Bounds on the magnetization curve of the spin-1/2 Heisenberg antiferromagnet on the stacked honeycomb lattice, J = (1, 3/4)

Spins 1/2 sit on the infinite stacked honeycomb lattice (identical layers directly above each other). Its 3D cell has two sites (A1, A2), and A2(−1,0,0) is A2 shifted by (−1,0,0) cells. Each cell's five bonds form two symmetry classes:
class 1, J₁ = 1: A1–A2, A1–A2(−1,0,0), A1–A2(0,−1,0) (in a layer, making sheets)
class 2, J₂ = 3/4: A1–A1(0,0,1), A2–A2(0,0,1) (between layers, making chains)
H = Σ J Sᵢ·Sⱼ − h Σ Sᶻᵢ counts each bond once, with ħ = 1. Bound the ground-state energy per site e at every h ≥ 0, and the field h* at which all spins become polarized.

Decimal bounds and ranges are rounded outwards (lower ends down, upper ends up). Gaps and the trial energy's size come from the rounded bounds.

Let c₁, c₂ be the mean of ⟨S·S⟩ over each class, and m that of ⟨Sᶻ⟩. Then e = (3/2)c₁ + (3/4)c₂ − hm. A piece with total spin T has Tᶻ ≤ T, so any rising line under its levels, plotted against T, is an operator inequality in Tᶻ. Averaged over the piece's symmetry copies, it holds for these means in any state. S₁, S₂, … are a piece's spins as listed, and a sum of spins shares its letter with its quantum number.

The bond A1–A2 has levels −3/4, 1/4 at T = 0, 1, so c₁ ≥ max[−3/4, 2m − 3/4].
The bond A1–A1(0,0,1) likewise gives c₂ ≥ max[−3/4, 2m − 3/4].
(a) On the five-arm star {A1, A2, A1(0,0,1), A1(0,0,−1), A2(−1,0,0), A2(0,−1,0)}, K = S₂+…+S₆ and T = S₁+K give S₁·K = (1/2)T(T+1) − (1/2)K(K+1) − 3/8. Its lowest level for each T is −3/4, −5/4, −7/4, 5/4 at T = 0, 1, 2, 3, and Tᶻ averages to 6m. So
  3c₁ + 2c₂ ≥ max[−7/4, 18m − 31/4].
(b) On the square {A1, A2(0,0,1), A2, A1(0,0,1)} (opposite corners first), K = S₁+S₂, L = S₃+S₄ and T = K+L give K·L = (1/2)T(T+1) − (1/2)L(L+1) − (1/2)K(K+1). Its lowest level for each T is −2, −1, 1 at T = 0, 1, 2, and Tᶻ averages to 4m. So
  2c₁ + 2c₂ ≥ max[−2, 4m − 2, 8m − 3].

Minimizing e under these, with c₁ ≤ 1/4, c₂ ≤ 1/4 and |m| ≤ 1/2, gives a broken line:
h | optimal c₁, c₂ | optimal m | e ≥
0 to 3/4 | −3/4, 1/4 | 0 | −15/16
3/4 to 3 | −5/12, −1/4 | 1/6 | −13/16 − (1/6)h
3 to 9/2 | −1/4, −1/4 | 1/4 | −9/16 − (1/4)h
above 9/2 | 1/4, 1/4 | 1/2 | 9/16 − (1/2)h
As e is concave in h, and its slope is at least −1/2, only the corners need proof, each by a positive combination of the inequalities:
  h = 0: e = (3/8)c₁ + (3/8)(3c₁ + 2c₂) ≥ −9/32 − 21/32 = −15/16
  h = 3/4: e = (3/8)(c₁ − 2m) + (3/8)(3c₁ + 2c₂) ≥ −9/32 − 21/32 = −15/16
  h = 3: e = (3/4)(c₁ − 2m) + (3/4)(c₁ + c₂ − 2m) ≥ −9/16 − 3/4 = −21/16
  h = 9/2: e = (3/2)(c₁ − 2m) + (3/4)(c₂ − 2m) ≥ −9/8 − 9/16 = −27/16

Trial states give upper bounds. In the cone state the spins have azimuth 0° at A1, 180° at A2, advancing by 0°, 0° and 180° per cell along the axes, and one polar angle θ. So e ≤ −(9/16) sin²θ + (9/16) cos²θ − (1/2)h cos θ, which is least at cos θ = (2/9)h, up to 1.
State 1 has all spins up: c₁ = 1/4, c₂ = 1/4 and m = 1/2, so e ≤ 9/16 − (1/2)h.

The pieces are added one at a time below. Gaps are relative to 0.562, the size of the trial energy at h = 0. The last column is what the inequalities allow once e is at most the trial energy, before that is rounded.
h | e ≥ from bonds | with (a) | with (b) | e ≤ | gap | m over its saturated value
0 | −1.688 | −0.938 | −0.938 | −0.562 (cone) | 67% | ≤ 0.50
1 | −1.688 | −0.988 | −0.980 | −0.618 (cone) | 64% | ≤ 0.62
2 | −1.688 | −1.188 | −1.146 | −0.784 (cone) | 64% | ≤ 0.73
3 | −1.688 | −1.388 | −1.313 | −1.062 (cone) | 45% | 0.11 to 0.84
4 | −1.688 | −1.588 | −1.563 | −1.451 (cone) | 20% | 0.31 to 0.95

Above h = 9/2 the lower bound equals the polarized state's energy, so h* ≤ 9/2 = 4.5. The cone is lower than that state up to h = 9/2. So h* = 9/2 exactly.